Lowest level of a dodecomino with hard, free and attractive walls

· · A B · · ·
· C D E F G H
I J K L · · ·

In the union of these 12 unit squares, a particle has the energy ∫|∇ψ|² + ∮αψ², so that ∂ψ/∂n + αψ = 0 on the boundary. Here α = −2 along the top of AB and the top of FGH; α = 0 (free, or Neumann) along the right of L, the bottom of FGH and the right of H; and α = ∞ (hard, ψ = 0) on every other wall. Bound the lowest eigenvalue λ, in the continuum, and decide its sign. Also bound s = ∫ψ² over the walls with α = −2, for the normalized ground state.

Bounds are rounded outwards (lower ones down, upper ones up). Gaps and the bounds on s come from the printed numbers.

Along a straight run of squares, the energy per unit probability is at least the lowest level of an interval with the same length and end coefficients.

direction | runs | length | α at the ends | level ≥
along x | AB | 2 | ∞, ∞ | 2.467
along x | CDEFGH | 6 | 0, ∞ | 0.068
along x | IJKL | 4 | 0, ∞ | 0.154
along y | ADK, BEL | 3 | −2, ∞ | −4.000
along y | CJ | 2 | ∞, ∞ | 2.467
along y | F, G, H | 1 | −2, 0 | −4.266
along y | I | 1 | ∞, ∞ | 9.869

No square's two runs are cheaper than F's, so slicing gives λ ≥ −4.198.

From above, try a piecewise bilinear ψ with these corner values:

 ·  ·  0  0  0  ·  ·  ·
 ·  0  0  0  0 10 17 20
 0  0  0  0  1  2  4  4
 0  0  0  0  0  ·  ·  ·

Summed over A to L, ∫|∇ψ|² = (0 + 0 + 0 + 0 + 4 + 336 + 808 + 1284 + 0 + 0 + 0 + 4)/6 = 406 and ∫ψ² = (0 + 0 + 0 + 0 + 4 + 528 + 2848 + 5196 + 0 + 0 + 0 + 4)/36 = 715/3. The integral of ψ² is 1688/3 where α = −2. So λ ≤ −166/55 ≤ −3.018.

Hersch's method gives each shared edge its own number p, and adds p∫ψ² over that edge to the energy on one side and −p∫ψ² on the other, which changes nothing in total. Each square then separates into intervals with these Robin coefficients at their ends (α at walls), and λ is at least the lowest square's level. The table gives each interval's two coefficients and its ground state, with rounded constants and coordinates measured within the square, and adds up the exact levels, each rounded down.

square | x ends: ground state | y ends: ground state | level ≥
A | (∞, −0.94): sin(0.422x) | (0.25, −2): cosh(2.05y + 0.12) | 0.177 − 4.213 = −4.036
B | (0.94, ∞): sin(2.01(1−x)) | (−2.73, −2): cosh(2.84(1−y) − 0.88) | 4.034 − 8.064 = −4.030
C | (∞, −2.86): sinh(2.84x) | (0.94, ∞): sin(2.01(1−y)) | −8.069 + 4.034 = −4.035
D | (2.86, −1.89): sinh(1.87x + 0.78) | (−0.25, −0.25): cosh(0.722y − 0.36) | −3.503 − 0.522 = −4.025
E | (1.89, −2.74): cosh(2.74x + 0.85) | (2.36, 2.73): cos(1.87y − 0.90) | −7.531 + 3.499 = −4.032
F | (2.74, −0.63): sin(0.473x + 0.17) | (0, −2): cosh(2.07y) | 0.223 − 4.266 = −4.043
G | (0.63, −0.23): cos(0.474x − 0.93) | (0, −2): cosh(2.07y) | 0.224 − 4.266 = −4.042
H | (0.23, 0): cos(0.462(1−x)) | (0, −2): cosh(2.07y) | 0.213 − 4.266 = −4.053
I | (∞, −3.73): sinh(3.73x) | (∞, ∞): sin(πy) | −13.881 + 9.869 = −4.012
J | (3.73, −2.07): sinh(2.05x + 0.62) | (∞, −0.94): sin(0.422y) | −4.204 + 0.177 = −4.027
K | (2.07, −2.64): cosh(2.64x + 1.1) | (∞, 0.25): sin(1.72y) | −6.987 + 2.942 = −4.045
L | (2.64, 0): cos(1.16(1−x)) | (∞, −2.36): sinh(2.31y) | 1.339 − 5.357 = −4.018

Hence λ ≥ −4.053, set by H. Subdividing tightens this. Each row below uses the optimal p on its grid for the lower bound, and Rayleigh–Ritz with piecewise biquadratic functions for the upper one. The best trial state's kinetic energy is 3.48. Graded parts grow as 1:3:5:… from both ends.

parts per side | numbers p | functions | lower | upper | gap/kinetic energy | time
1 | 14 | 47 | −4.048 | −3.960 | 2.5% | 7 ms
2 equal | 76 | 191 | −4.042 | −4.010 | 0.92% | 20 ms
4 graded | 344 | 767 | −4.033 | −4.019 | 0.40% | 40 ms
8 graded | 1456 | 3071 | −4.0277 | −4.0225 | 0.15% | 0.2 s
16 graded | 5984 | 12287 | −4.0256 | −4.0234 | 0.063% | 0.6 s

The attraction pulls λ below zero, which the bilinear trial state is the first to prove.

If α = −2 is changed to β, the old ground state shows that the new level is at most −4.0234 + (β + 2)s.

β | lower | upper | hence
−3 | −8.8376 | −8.8344 | s ≤ 4.82
−2.2 | −4.8183 | −4.8151 | s ≤ 3.98
−1.8 | −3.3165 | −3.3133 | s ≥ 3.53
−1 | −1.2161 | −1.2128 | s ≥ 2.80

The best biquadratic trial state has s = 3.75, with 100.0% along the top of FGH and <0.1% along the top of AB.